Two strictly correlated electrons in a Gaussian cloud with a dome-shaped core

In continuous three-dimensional space, two electrons have a density ρ that is the sum of a part ∝ √(1 − r²/4) for r < 2, holding 1, and a part ∝ exp(−r²/25), holding 1. Pairs at distance d repel with w = exp(−d/5)/d. V is the least mean repulsion of any plan, a joint distribution of the two positions with density ρ.

Bounds on the repulsion are rounded outwards (lower ones down, upper ones up). Gaps come from the printed numbers.

The distance is at most r₁ + r₂, with equality on opposite sides of the centre. Its mean is therefore at most ∫rρ ≈ 1·1.358 + 1·5.642 = 7.000, and as w is falling and convex, V ≥ w(∫rρ) ≥ 0.0352. Convexity also makes it best to match small radii with large ones, since swapping partners brings two distances closer together whenever one pair has both larger radii. With N(r) the mean number within r, the optimal plan has N(r₁) = t and N(r₂) = 2 − t, for t uniform in (0, 1). The two radii meet at r = 1.92.

To bound its energy, cut t into K equal slices. Since w is convex, a pair's mean repulsion in a slice is at least w at its mean distance (Jensen), and at most the chord of w there, drawn across all distances that the positions' ranges allow (w at the least, if they are unbounded). For K = 5, with the chords from unrounded radii:
t | inner radius | outer radius | mean distance | repulsion ≥ | ≤
0 to 0.2 | 0 to 0.998 | 7.62 to ∞ | 0.741 + 9.20 | 0.0137 | 0.0287
0.2 to 0.4 | 0.998 to 1.28 | 6.07 to 7.62 | 1.15 + 6.79 | 0.0257 | 0.0271
0.4 to 0.6 | 1.28 to 1.50 | 4.83 to 6.07 | 1.40 + 5.44 | 0.0372 | 0.0387
0.6 to 0.8 | 1.50 to 1.70 | 3.54 to 4.83 | 1.60 + 4.21 | 0.0538 | 0.0565
0.8 to 1 | 1.70 to 1.92 | 1.92 to 3.54 | 1.802 + 2.669 | 0.0914 | 0.1005

Averaging over the slices, with the last upper bound standing for V in gap/V:
K | V ≥ | V ≤ | gap/V | time
1 | 0.0352 | 0.3557 | 708% | <0.01 s
2 | 0.0415 | 0.0763 | 77% | <0.01 s
5 | 0.04436 | 0.05030 | 13% | 0.01 s
20 | 0.04518 | 0.04568 | 1.1% | 0.03 s
100 | 0.045237 | 0.045273 | 0.080% | 0.2 s
500 | 0.04524113 | 0.04524413 | 0.0066% | 0.8 s

The dual certificate is the Kantorovich potential u, with u′(r) = w′(r + f), where f is the partner's radius, and u(∞) = 0. Then u(r₁) + u(r₂) − w(d) is greatest on the plan, where it equals 0.1635, so V = ∫ρu − 0.1635. Uncertified values:
r | N(r) | f | w(r + f) | u(r) | u(f)
0.36 | 0.010 | 11.9 | 0.0070 | 0.1631 | 0.0074
0.62 | 0.051 | 9.87 | 0.0117 | 0.1624 | 0.0128
0.9 | 0.149 | 8.16 | 0.0180 | 0.1612 | 0.0204
1.2 | 0.334 | 6.52 | 0.0277 | 0.1590 | 0.0322
1.3 | 0.414 | 5.97 | 0.0321 | 0.1580 | 0.0376
1.5 | 0.599 | 4.84 | 0.0444 | 0.1554 | 0.0525
1.6 | 0.699 | 4.22 | 0.0536 | 0.1536 | 0.0635
1.8 | 0.900 | 2.70 | 0.0903 | 0.1482 | 0.1056
2.1 | 1.050 | 1.854 | 0.1147 | 0.1324 | 0.1458
4.2 | 1.297 | 1.60 | 0.0540 | 0.0639 | 0.1536
6.1 | 1.605 | 1.28 | 0.0310 | 0.0363 | 0.1583
8.2 | 1.854 | 0.893 | 0.0178 | 0.0201 | 0.1612